Overlapping pair projectors on an open chain of six sites

Each site has d states, and Pᵢⱼ projects two sites on the pair state (i,j) = Σₖ|kk⟩/√d. Enclose the lowest eigenvalue E₀ of
  (a) H = −2P₁₂ − 2P₂₃ − 3P₃₄ − 2P₄₅ − 2P₅₆, with d = 5
  (b) H = −3P₁₂ − P₂₃ − P₃₄ − P₄₅ − 3P₅₆, with d = 3
  (c) H = −2P₁₂ − 2P₂₃ − P₃₄ − 2P₄₅ − 2P₅₆, with d = 5
  (d) H = −4P₁₂ − 3P₂₃ − 2P₃₄ − 3P₄₅ − 4P₅₆, with d = 3

Bounds, including intermediate ones, are rounded outwards (lower ones down, upper ones up). Percentages come from the rounded numbers as printed.

(a) Giving each term its own lowest eigenvalue, E₀ ≥ −11. Two projectors that share a site obey PP′P = P/d², so their ranges overlap by 1/d. Divide each bond's coupling into weights w for its two ends. Around one site, Σ wP is then at most the top eigenvalue of the Gram matrix with diagonal w and other entries √(ww′)/d. That matrix is diagonal plus rank one, so a number λ, no less than any w, is at least that eigenvalue if Σ w/(dλ − (d − 1)w) ≤ 1. Split −H into the left sides of
  2P₁₂ + P₂₃ ≤ 2.08, as 2/2.4 + 1/6.4 ≤ 0.9896
  P₂₃ + (3/2)P₃₄ ≤ 1.6, as 1/4 + 1.5/2 = 1
  (3/2)P₃₄ + P₄₅ ≤ 1.6, as 1.5/2 + 1/4 = 1
  P₄₅ + 2P₅₆ ≤ 2.08, as 1/6.4 + 2/2.4 ≤ 0.9896
So E₀ ≥ −7.36.

For an upper bound, take 4a + b with a = (1,2)(3,4)(5,6), b = (1,2)(3,6)(4,5). Two such products, drawn together, form loops, and overlap by d^(loops − pairs). Pᵢⱼ multiplies that by 1 if i and j are an odd number of steps apart on a loop, by 1/d if an even number, and by 1/d² if on different loops. So
  ⟨a|H|a⟩ = −(7 + 4/25) = −179/25
  ⟨a|b⟩ = 1/5, ⟨a|H|b⟩ = −(1/5)(9 + 2/25) = −227/125
  ⟨b|H|b⟩ = −(4 + 7/25) = −107/25
and ⟨H⟩ = [16·(−179/25) + 8·(−227/125) − 107/25]/[16 + 8·(1/5) + 1] = −5557/775 ≤ −7.1703.

Hence −7.36 ≤ E₀ ≤ −7.1703, a gap of 2.8% of the trial energy's depth below the spectrum's mean (at −11/25).

(b) Term by term, E₀ ≥ −9. Split −H into the left sides of
  3P₁₂ + P₂₃ ≤ 3.16, as 3/3.48 + 1/7.48 ≤ 0.9958
  (1/2)P₃₄ ≤ 0.5
  (1/2)P₃₄ ≤ 0.5
  P₄₅ + 3P₅₆ ≤ 3.16, as 1/7.48 + 3/3.48 ≤ 0.9958
So E₀ ≥ −7.32.

For an upper bound, take 4a + b with a = (1,2)(3,4)(5,6), b = (1,2)(3,6)(4,5). So
  ⟨a|H|a⟩ = −(7 + 2/9) = −65/9
  ⟨a|b⟩ = 1/3, ⟨a|H|b⟩ = −(1/3)(8 + 1/9) = −73/27
  ⟨b|H|b⟩ = −(4 + 5/9) = −41/9
and ⟨H⟩ = [16·(−65/9) + 8·(−73/27) − 41/9]/[16 + 8·(1/3) + 1] = −3827/531 ≤ −7.2071.

Hence −7.32 ≤ E₀ ≤ −7.2071, a gap of 1.8% of the trial energy's depth below the spectrum's mean (at −1). Numerically (uncertified) E₀ ≈ −7.2831, so the upper bound has 67% of the slack.

(c) Term by term, E₀ ≥ −9. Split −H into the left sides of
  2P₁₂ + (3/2)P₂₃ ≤ 2.18, as 2/2.9 + 1.5/4.9 ≤ 0.9958
  (1/2)P₂₃ + (1/2)P₃₄ ≤ 0.6, as 0.5/1 + 0.5/1 = 1
  (1/2)P₃₄ + (1/2)P₄₅ ≤ 0.6, as 0.5/1 + 0.5/1 = 1
  (3/2)P₄₅ + 2P₅₆ ≤ 2.18, as 1.5/4.9 + 2/2.9 ≤ 0.9958
So E₀ ≥ −5.56.

For an upper bound, take 3a + b + c with a = (1,2)(3,4)(5,6), b = (1,2)(3,6)(4,5), c = (1,4)(2,3)(5,6). So
  ⟨a|H|a⟩ = −(5 + 4/25) = −129/25
  ⟨a|b⟩ = 1/5, ⟨a|H|b⟩ = −(1/5)(7 + 2/25) = −177/125
  ⟨a|c⟩ = 1/5, ⟨a|H|c⟩ = −(1/5)(7 + 2/25) = −177/125
  ⟨b|H|b⟩ = −(4 + 5/25) = −21/5
  ⟨b|c⟩ = 1/25, ⟨b|H|c⟩ = −(1/25)(9) = −9/25
  ⟨c|H|c⟩ = −(4 + 5/25) = −21/5
and ⟨H⟩ = [9·(−129/25) + 6·(−177/125) + 6·(−177/125) − 21/5 + 2·(−9/25) − 21/5]/[9 + 6·(1/5) + 6·(1/5) + 1 + 2·(1/25) + 1] = −9069/1685 ≤ −5.3821.

Hence −5.56 ≤ E₀ ≤ −5.3821, a gap of 3.5% of the trial energy's depth below the spectrum's mean (at −9/25).

(d) Term by term, E₀ ≥ −16. Split −H into the left sides of
  4P₁₂ + (5/2)P₂₃ ≤ 4.55, as 4/5.65 + 2.5/8.65 ≤ 0.9970
  (1/2)P₂₃ + P₃₄ ≤ 1.1, as 0.5/2.3 + 1/1.3 ≤ 0.9867
  P₃₄ + (1/2)P₄₅ ≤ 1.1, as 1/1.3 + 0.5/2.3 ≤ 0.9867
  (5/2)P₄₅ + 4P₅₆ ≤ 4.55, as 2.5/8.65 + 4/5.65 ≤ 0.9970
So E₀ ≥ −113/10 = −11.3.

For an upper bound, take 3a + b + c with a = (1,2)(3,4)(5,6), b = (1,2)(3,6)(4,5), c = (1,4)(2,3)(5,6). So
  ⟨a|H|a⟩ = −(10 + 6/9) = −32/3
  ⟨a|b⟩ = 1/3, ⟨a|H|b⟩ = −(1/3)(13 + 3/9) = −40/9
  ⟨a|c⟩ = 1/3, ⟨a|H|c⟩ = −(1/3)(13 + 3/9) = −40/9
  ⟨b|H|b⟩ = −(7 + 9/9) = −8
  ⟨b|c⟩ = 1/9, ⟨b|H|c⟩ = −(1/9)(16) = −16/9
  ⟨c|H|c⟩ = −(7 + 9/9) = −8
and ⟨H⟩ = [9·(−32/3) + 6·(−40/9) + 6·(−40/9) − 8 + 2·(−16/9) − 8]/[9 + 6·(1/3) + 6·(1/3) + 1 + 2·(1/9) + 1] = −1520/137 ≤ −11.0948.

Hence −11.3 ≤ E₀ ≤ −11.0948, a gap of 2.2% of the trial energy's depth below the spectrum's mean (at −16/9). Numerically E₀ ≈ −11.1332, so the lower bound has 81% of the slack.